Three-index conditions on a few orbitals: HBeBH₂, (8e, 11o)

The model geometry is planar C2v, with these bond lengths in Å: Be–B 1.89; Be–H1 1.35; B–H2, B–H3 1.21. Angles: B–Be–H1 180°, H2–B–Be 123°. H is the Coulomb Hamiltonian of 8 electrons in the 11 natural orbitals of a ¹A₁ CASSCF/cc-pVDZ solution, with 2 inner orbitals (2 a₁) kept full. This finite model is defined by its integrals in double precision, and its lower bounds say nothing about the continuum.

Orbitals (C2v labels; main atomic weights; outer means beyond the valence shells):
1 (a₁): σ(Be–H1); H1 1s 68%, Be 2s 25%
2 (a₁): σ(B–H); H2/H3 1s 50%, B 2s 34%
3 (b₂): σ(B–H); B 2p 51%, H2/H3 1s 49%
4 (a₁): σ(Be–B); B 2p 49%, B 2s 22%
5 (b₁): π(Be–B); B 2p 67%, Be 2p 15%, non-valence 18%
6 (a₁): σ*(Be–B, Be–H1); Be 2s 53%, H1 1s 24%
7 (b₂): σ*(B–H); H2/H3 1s 49%, B 2p 46%
8 (a₁): σ*(B–H); H2/H3 1s 48%, B 2s 27%
9 (a₁): σ*(Be–B, Be–H1); Be 2p 80%
10 (b₂), 11 (b₁): partly outer

The determinant Φ with occupations |22220000000⟩ lies at −41.0001 hartree. E is H's lowest singlet eigenvalue, in millihartree (mEh) from there, and −E will be called the correlation energy. On which orbitals must T1 and T2′ be imposed to mend the DQG lower bound?

Energy bounds are rounded outwards (lower ones down, upper ones up). The gaps and percentages that follow come from the printed numbers.

⟨H⟩ is linear in the one- and two-electron density matrices (the moments), so its minimum under conditions that every state obeys is a lower bound, here certified in interval arithmetic. The minimizing moments are called the optimum. With annihilators a, occupations n = a†a and their total N, ⟨B†B⟩ ≥ 0 for any linear combination B of monomials aa (D), a†a† (Q) or a†a (G). For aaa (T1) or a†aa (T2), the three-electron terms cancel in ⟨B†B + BB†⟩ ≥ 0. T2′ is ⟨B†B + CC†⟩ ≥ 0, where C is of type a†aa and B adds single annihilators to it. The moments are spin-invariant, and obey the sum rules ⟨X(N − 8)⟩ = ⟨XS_z⟩ = 0 for X = 1 or a†a.

Full CI (8,538 ¹A₁ functions) gives a state Ψ with the leading weights |22220000000⟩ 0.939, |22202000000⟩ 0.014, |21120011000⟩ 0.0052, |02220200000⟩ 0.0051, |22020020000⟩ 0.0038, |20220002000⟩ 0.0029 and occupations 1.982, 1.975, 1.975, 1.945, 0.033, 0.023, 0.022, 0.020, 0.011, 0.008, 0.006. Ψ proves E ≤ −81.382 and is numerically exact, so a lower bound's gap to that is its own slack. DQG gives E ≥ −96.60 in 2.6 s, a gap of 15.218 mEh, or 19% of the correlation energy.

Restricted to k orbitals, T1 and T2′ are matrices with one row for each operator, or k(2k² − k + 1) spin-adapted rows. The DQG optimum, with (uncertified) occupations 1.979, 1.968, 1.964, 1.930, 0.042, 0.026, 0.029, 0.025, 0.013, 0.012, 0.011, violates them by over 10⁻⁵ on 9 of the 55 pairs, 81 of the 165 triples and 275 of the 330 quadruples of orbitals. An eigenvalue is the least value of a condition's mean square over B with coefficients of norm 1. Each line below adds the conditions on one of the most violated sets to DQG, or on all sets of a size at once, as separate matrices.
orbitals | rows | lowest eigenvalue | E ≥ | DQG gap closed
{1,4} | 14 | −0.0011 | −96.58 | 0.1%
{2,3} | 14 | −0.00094 | −96.59 | 0.1%
{2,3,4} | 48 | −0.0038 | −96.29 | 2.0%
{1,2,4} | 48 | −0.0034 | −96.50 | 0.7%
{2,3,7} | 48 | −0.0033 | −96.45 | 1.0%
{2,3,4,5} | 116 | −0.0059 | −96.19 | 2.7%
{2,3,4,7} | 116 | −0.0054 | −96.06 | 3.5%
{3,5,7,10} | 116 | −0.0046 | −96.38 | 1.4%
{2,3,7,8} | 116 | −0.0044 | −95.95 | 4.3%
all pairs | 770 | – | −96.45 | 1.0%
all triples | 7920 | – | −95.80 | 5.3%

Now grow the best of those quadruples, 2, 3 [σ(B–H)] and 7, 8 [σ*(B–H)], by adding each time the orbital that exposes the lowest eigenvalue. The DQG optimum violates T2′ on the set. Take B₁ = a†₂↓a₈↓a₃↑ and B₂ = a†₂↓a₇↓a₂↑ (braces are anticommutators).
rounded mean of | Ψ | DQG
{B₁†, B₁} = (1−n₂↓)n₃↑n₈↓ + n₂↓(1−n₃↑)(1−n₈↓) = n₂↓ − n₂↓n₃↑ − n₂↓n₈↓ + n₃↑n₈↓ | 0.0108 | 0.0119
{B₂†, B₂} = n₂↑(1−n₂↓)n₇↓ + (1−n₂↑)n₂↓(1−n₇↓) | 0.0054 | 0.0010
{B₁†, B₂} = [(1−n₂↓) + n₂↓]a†₃↑a†₈↓a₇↓a₂↑ = a†₃↑a†₈↓a₇↓a₂↑ | −0.0046 | −0.0053
In the last column the cross term's size exceeds the Cauchy–Schwarz limit √(0.0119×0.0010) = 0.0034. For B = B₁ + 2B₂, ⟨B†B + BB†⟩ = 0.0119 + 4×0.0010 − 4×0.0053 = −0.0053, against 0.0140 in Ψ. With 116 rows on {2,3,7,8} (2.3 s), E ≥ −95.95: 4.3% of the DQG gap is closed.

Adding orbital 1, 4, 5, 6, 9, 10 or 11 would expose an eigenvalue of −0.0022, −0.0057, −0.0040, −0.0035, −0.0026, −0.0025 or −0.0018, so 4 [σ(Be–B)] is next. The previous optimum violates T1 on the enlarged set. Take B₁ = a₈↓a₄↑a₂↑ and B₂ = a₇↓a₄↑a₃↑.
rounded mean of | Ψ | optimum
{B₁†, B₁} = n₂↑n₄↑n₈↓ + (1−n₂↑)(1−n₄↑)(1−n₈↓) = 1 − n₂↑ − n₄↑ − n₈↓ + n₂↑n₄↑ + n₂↑n₈↓ + n₄↑n₈↓ | 0.0050 | 0.0048
{B₂†, B₂} = n₃↑n₄↑n₇↓ + (1−n₃↑)(1−n₄↑)(1−n₇↓) | 0.0030 | 0.0004
{B₁†, B₂} = [n₄↑ + (1−n₄↑)]a†₂↑a†₈↓a₇↓a₃↑ = a†₂↑a†₈↓a₇↓a₃↑ | −0.0027 | −0.0021
In the last column the cross term's size exceeds the Cauchy–Schwarz limit √(0.0048×0.0004) = 0.0014. For B = B₁ + 2B₂, ⟨B†B + BB†⟩ = 0.0048 + 4×0.0004 − 4×0.0021 = −0.0020, against 0.0062 in Ψ.
The previous optimum violates T2′ on the enlarged set. Take B₁ = a†₂↓a₄↑a₃↑, B₂ = a†₃↓a₄↑a₂↑ and B₃ = a†₄↓a₄↑a₃↑.
rounded mean of | Ψ | optimum
{B₁†, B₁} = (1−n₂↓)n₃↑n₄↑ + n₂↓(1−n₃↑)(1−n₄↑) = n₂↓ − n₂↓n₃↑ − n₂↓n₄↑ + n₃↑n₄↑ | 0.0083 | 0.0074
{B₂†, B₂} = n₂↑(1−n₃↓)n₄↑ + (1−n₂↑)n₃↓(1−n₄↑) | 0.0083 | 0.0052
{B₃†, B₃} = n₃↑n₄↑(1−n₄↓) + (1−n₃↑)(1−n₄↑)n₄↓ | 0.0029 | 0.0040
{B₁†, B₂} = −[n₄↑ + (1−n₄↑)]a†₃↑a†₃↓a₂↓a₂↑ = −a†₃↑a†₃↓a₂↓a₂↑ | −0.0053 | −0.0051
{B₁†, B₃} = −[n₃↑n₄↑ − (1−n₃↑)(1−n₄↑)]a†₄↓a₂↓ = (1 − n₃↑ − n₄↑)a†₄↓a₂↓ | 0.0008 | 0.0061
{B₂†, B₃} = −[n₄↑ + (1−n₄↑)]a†₂↑a†₄↓a₃↓a₃↑ = −a†₂↑a†₄↓a₃↓a₃↑ | −0.0007 | 0.0012
For B = B₁ + B₂ − B₃, the last column gives ⟨B†B + BB†⟩ = 0.0074 + 0.0052 + 0.0040 − 2×0.0051 − 2×0.0061 − 2×0.0012 = −0.0082, against 0.0087 in Ψ. With 230 rows on {2,3,4,7,8} (3.1 s), E ≥ −94.73: 12% of the DQG gap is closed.

Adding orbital 1, 5, 6, 9, 10 or 11 would expose an eigenvalue of −0.0044, −0.0028, −0.0053, −0.0025, −0.0031 or −0.0019, so 6 [σ*(Be–B, Be–H1)] is next. The previous optimum violates T1 on the enlarged set. Take B₁ = a₆↑a₃↓a₃↑, B₂ = a₆↓a₄↑a₂↑, B₃ = a₈↓a₄↑a₂↑ and B₄ = a₇↓a₄↑a₃↑, with {B₁†, B₂} = {B₁†, B₃} = 0.
rounded mean of | Ψ | optimum
{B₁†, B₁} = n₃↑n₃↓n₆↑ + (1−n₃↑)(1−n₃↓)(1−n₆↑) = 1 − n₃↑ − n₃↓ − n₆↑ + n₃↑n₃↓ + n₃↑n₆↑ + n₃↓n₆↑ | 0.01719 | 0.01722
{B₂†, B₂} = n₂↑n₄↑n₆↓ + (1−n₂↑)(1−n₄↑)(1−n₆↓) | 0.00830 | 0.00683
{B₃†, B₃} = n₂↑n₄↑n₈↓ + (1−n₂↑)(1−n₄↑)(1−n₈↓) | 0.00498 | 0.00583
{B₄†, B₄} = n₃↑n₄↑n₇↓ + (1−n₃↑)(1−n₄↑)(1−n₇↓) | 0.00298 | 0.00161
{B₁†, B₄} = [n₃↑ + (1−n₃↑)]a†₃↓a†₆↑a₇↓a₄↑ = a†₃↓a†₆↑a₇↓a₄↑ | 0.00093 | 0.00144
{B₂†, B₃} = [n₂↑n₄↑ − (1−n₂↑)(1−n₄↑)]a†₆↓a₈↓ = −(1 − n₂↑ − n₄↑)a†₆↓a₈↓ | 0.00015 | 0.00084
{B₂†, B₄} = [n₄↑ + (1−n₄↑)]a†₂↑a†₆↓a₇↓a₃↑ = a†₂↑a†₆↓a₇↓a₃↑ | −0.00067 | −0.00225
{B₃†, B₄} = [n₄↑ + (1−n₄↑)]a†₂↑a†₈↓a₇↓a₃↑ = a†₂↑a†₈↓a₇↓a₃↑ | −0.00270 | −0.00246
For B = B₁ − 3B₂ − 4B₃ − 10B₄, the last column gives ⟨B†B + BB†⟩ = 0.01722 + 9×0.00683 + 16×0.00583 + 100×0.00161 − 20×0.00144 + 24×0.00084 − 60×0.00225 − 80×0.00246 = −0.00747, against 0.19837 in Ψ.
The previous optimum violates T2′ on the enlarged set. Take B₁ = a†₇↓a₈↑a₆↑, B₂ = a†₆↓a₈↑a₇↑, B₃ = a†₆↓a₇↑a₆↑ and B₄ = a†₈↓a₈↑a₇↑.
rounded mean of | Ψ | optimum
{B₁†, B₁} = n₆↑(1−n₇↓)n₈↑ + (1−n₆↑)n₇↓(1−n₈↑) = n₇↓ − n₆↑n₇↓ + n₆↑n₈↑ − n₇↓n₈↑ | 0.00757 | 0.00898
{B₂†, B₂} = (1−n₆↓)n₇↑n₈↑ + n₆↓(1−n₇↑)(1−n₈↑) | 0.01060 | 0.00625
{B₃†, B₃} = n₆↑(1−n₆↓)n₇↑ + (1−n₆↑)n₆↓(1−n₇↑) | 0.00356 | 0.00221
{B₄†, B₄} = n₇↑n₈↑(1−n₈↓) + (1−n₇↑)(1−n₈↑)n₈↓ | 0.00153 | 0.00109
{B₁†, B₂} = −[n₈↑ + (1−n₈↑)]a†₆↑a†₆↓a₇↓a₇↑ = −a†₆↑a†₆↓a₇↓a₇↑ | −0.00186 | −0.00321
{B₁†, B₃} = [n₆↑ + (1−n₆↑)]a†₆↓a†₈↑a₇↓a₇↑ = a†₆↓a†₈↑a₇↓a₇↑ | −0.00032 | −0.00135
{B₁†, B₄} = −[n₈↑ + (1−n₈↑)]a†₆↑a†₈↓a₇↓a₇↑ = −a†₆↑a†₈↓a₇↓a₇↑ | −0.00032 | −0.00135
{B₂†, B₃} = −[(1−n₆↓)n₇↑ − n₆↓(1−n₇↑)]a†₈↑a₆↑ = (n₆↓ − n₇↑)a†₈↑a₆↑ | −0.00039 | −0.00097
{B₂†, B₄} = −[n₇↑n₈↑ − (1−n₇↑)(1−n₈↑)]a†₈↓a₆↓ = (1 − n₇↑ − n₈↑)a†₈↓a₆↓ | −0.00070 | −0.00130
{B₃†, B₄} = −[n₇↑ + (1−n₇↑)]a†₆↑a†₈↓a₈↑a₆↓ = −a†₆↑a†₈↓a₈↑a₆↓ | 0.00012 | −0.00051
For B = B₁ + B₂ + B₃ + 2B₄, the last column gives ⟨B†B + BB†⟩ = 0.00898 + 0.00625 + 0.00221 + 4×0.00109 − 2×0.00321 − 2×0.00135 − 4×0.00135 − 2×0.00097 − 4×0.00130 − 4×0.00051 = −0.00190, against 0.01911 in Ψ. With 402 rows on {2,3,4,6,7,8} (3.8 s), E ≥ −93.75: 19% of the DQG gap is closed.

Adding orbital 1, 5, 9, 10 or 11 would expose an eigenvalue of −0.0038, −0.0033, −0.0044, −0.0036 or −0.0020, so 9 [σ*(Be–B, Be–H1)] is next. The previous optimum violates T2′ on the enlarged set. Take B₁ = a†₄↓a₉↑a₆↑, B₂ = a†₆↓a₉↑a₄↑, B₃ = a†₉↓a₆↑a₄↑ and B₄ = a†₆↓a₆↑a₄↑.
rounded mean of | Ψ | optimum
{B₁†, B₁} = (1−n₄↓)n₆↑n₉↑ + n₄↓(1−n₆↑)(1−n₉↑) = n₄↓ − n₄↓n₆↑ − n₄↓n₉↑ + n₆↑n₉↑ | 0.96204 | 0.96095
{B₂†, B₂} = n₄↑(1−n₆↓)n₉↑ + (1−n₄↑)n₆↓(1−n₉↑) | 0.00273 | 0.00645
{B₃†, B₃} = n₄↑n₆↑(1−n₉↓) + (1−n₄↑)(1−n₆↑)n₉↓ | 0.00727 | 0.00540
{B₄†, B₄} = n₄↑n₆↑(1−n₆↓) + (1−n₄↑)(1−n₆↑)n₆↓ | 0.00328 | 0.00266
{B₁†, B₂} = −[n₉↑ + (1−n₉↑)]a†₆↑a†₆↓a₄↓a₄↑ = −a†₆↑a†₆↓a₄↓a₄↑ | 0.04083 | 0.05435
{B₁†, B₃} = [n₆↑ + (1−n₆↑)]a†₉↑a†₉↓a₄↓a₄↑ = a†₉↑a†₉↓a₄↓a₄↑ | −0.03736 | −0.04177
{B₁†, B₄} = −[n₆↑ + (1−n₆↑)]a†₆↓a†₉↑a₄↓a₄↑ = −a†₆↓a†₉↑a₄↓a₄↑ | 0.03416 | 0.03602
{B₂†, B₃} = −[n₄↑ + (1−n₄↑)]a†₉↑a†₉↓a₆↓a₆↑ = −a†₉↑a†₉↓a₆↓a₆↑ | −0.00320 | −0.00438
{B₂†, B₄} = [n₄↑(1−n₆↓) − (1−n₄↑)n₆↓]a†₉↑a₆↑ = (n₄↑ − n₆↓)a†₉↑a₆↑ | 0.00182 | 0.00120
{B₃†, B₄} = −[n₄↑n₆↑ − (1−n₄↑)(1−n₆↑)]a†₆↓a₉↓ = (1 − n₄↑ − n₆↑)a†₆↓a₉↓ | −0.00410 | −0.00309
For B = B₁ − 11B₂ − 13B₃ − 18B₄, the last column gives ⟨B†B + BB†⟩ = 0.96095 + 121×0.00645 + 169×0.00540 + 324×0.00266 − 22×0.05435 + 26×0.04177 − 36×0.03602 − 286×0.00438 + 396×0.00120 − 468×0.00309 = −0.11416, against 0.31378 in Ψ. With 644 rows on {2,3,4,6,7,8,9} (5.7 s), E ≥ −91.69: 32% of the DQG gap is closed.

Adding orbital 1, 5, 10 or 11 would expose an eigenvalue of −0.0046, −0.0047, −0.0044 or −0.0021, so 5 [π(Be–B)] is next. With 968 rows on {2,3,4,5,6,7,8,9} (7.3 s), E ≥ −90.62: 39% of the DQG gap is closed.

Adding orbital 1, 10 or 11 would expose an eigenvalue of −0.0060, −0.0057 or −0.0034, so 1 [σ(Be–H1)] is next. With 1,386 rows on {1,2,3,4,5,6,7,8,9} (15 s), E ≥ −89.48: 47% of the DQG gap is closed.

Adding orbital 10 or 11 would expose an eigenvalue of −0.0058 or −0.0034, so 10 [partly outer] is next. With 1,910 rows on {1,2,3,4,5,6,7,8,9,10} (30 s), E ≥ −84.12: 82% of the DQG gap is closed.

Orbital 11 [partly outer] comes last. With 2,552 rows on {1,2,3,4,5,6,7,8,9,10,11} (48 s), E ≥ −81.691: 98% of the DQG gap is closed, and 0.309 mEh (0.38% of the correlation energy) is left.

So 10 of the 11 orbitals, with 75% of the rows, bring 84% of what all 11 gain.